22 electrons in a three-dimensional parabolic dot

N = 22 electrons have H = Σ½(pᵢ² + rᵢ²) + ΣV(rᵢⱼ) on ℝ³, in oscillator units, with V = 4/r for each of 231 pair distances r. This is Hooke's atom with ω = 1/16 in atomic units. E is the ground-state energy.

Bounds are rounded outwards (lower ones down, upper ones up), and the constants in the tangent and Onsager bounds in the safe direction. Gaps come from the printed numbers.

Filling shells gives 2 × 1.5 + 6 × 2.5 + 12 × 3.5 + 2 × 4.5 = 69 for V = 0, of which 67.5 is internal. Keeping fractions x of the internal kinetic energy and y of the trap leaves 67.5√(xy).

Tangent: convexity in r² gives 1/r ≥ 3/(2 × 4.6) − r²/(2 × 4.6³). Over 231 pairs that uses 22 × 4/4.6³ ≤ 0.90409 of the trap, so E ≥ 1.5 + 67.5√0.09591 + 1386/4.6, at least 323.70.

Pairs: give them 0.8 of the kinetic energy and 0.98 of the trap, as 1.6p²/22 + 0.98r²/44 + 4/r each. Its levels are certified to be at least 1.4103 if even and 1.4177 if odd, and the Young diagram [2¹¹] allows the most even pairs, (231 − 99)/2 = 66. So E ≥ 1.5 + 67.5√(0.2 × 0.02) + 66 × 1.4103 + 165 × 1.4177 ≥ 332.76. Giving them everything, as Hall and Post do, yields 333.03, which is better.

Onsager: centre a countercharge 22 on the centre of mass, ρ = 0, filling a ball of radius 4.55. Its potential is at least 33(1 − ρ²/62.1075)/4.55, and its self-energy is 290.4/4.55. Spreading each electron in a ball of radius 4.55/∛22 costs at most 0.9∛22/4.55. As field energy is positive, ΣV + 0.93422 × ½Σρᵢ² ≥ 4 × (95.736 − 12.194) up to rounding, so E ≥ 1.5 + 67.5√0.06578 + 334.168, at least 352.98.

From above, average the C(20, 2) determinants of least quanta at internal frequency Ω. By relative quanta q, with 1/r in units of √(Ω/2π):
q | pairs | ⟨1/r⟩ | product
0 | 7747/304 | 2 | 50.967
1 | 7839/76 | 4/3 | 137.526
2 | 2373/76 | 7/6 | 36.428
3 | 1110/19 | 1 | 58.421
4 | 2595/304 | 11/12 | 7.825
5 | 315/76 | 5/6 | 3.454
6 | 7/152 | 25/32 | 0.036
The sum is 294.657, so the energy is 1.5 + 33.75(Ω + 1/Ω) + 470.205√Ω, and Ω = 0.26 gives E ≤ 379.85.

Relative to the shift 379.85 − 69, the gaps are 18% for the tangent, 15% for pairs and 8.6% for Onsager, so 352.98 ≤ E ≤ 379.85.

For other N:
N | free | tangent point | tangent bound | radius | Onsager | Ω | upper
11 | 28.5 | 3.75 | 100.48 | 3.7 | 105.21 | 0.34 | 116.95
21 | 64.5 | 4.55 | 299.15 | 4.5 | 325.56 | 0.26 | 350.79
23 | 73.5 | 4.65 | 348.94 | 4.65 | 381.39 | 0.26 | 409.78
44 | 172 | 5.7 | 1035.27 | 5.7 | 1164.11 | 0.21 | 1224.39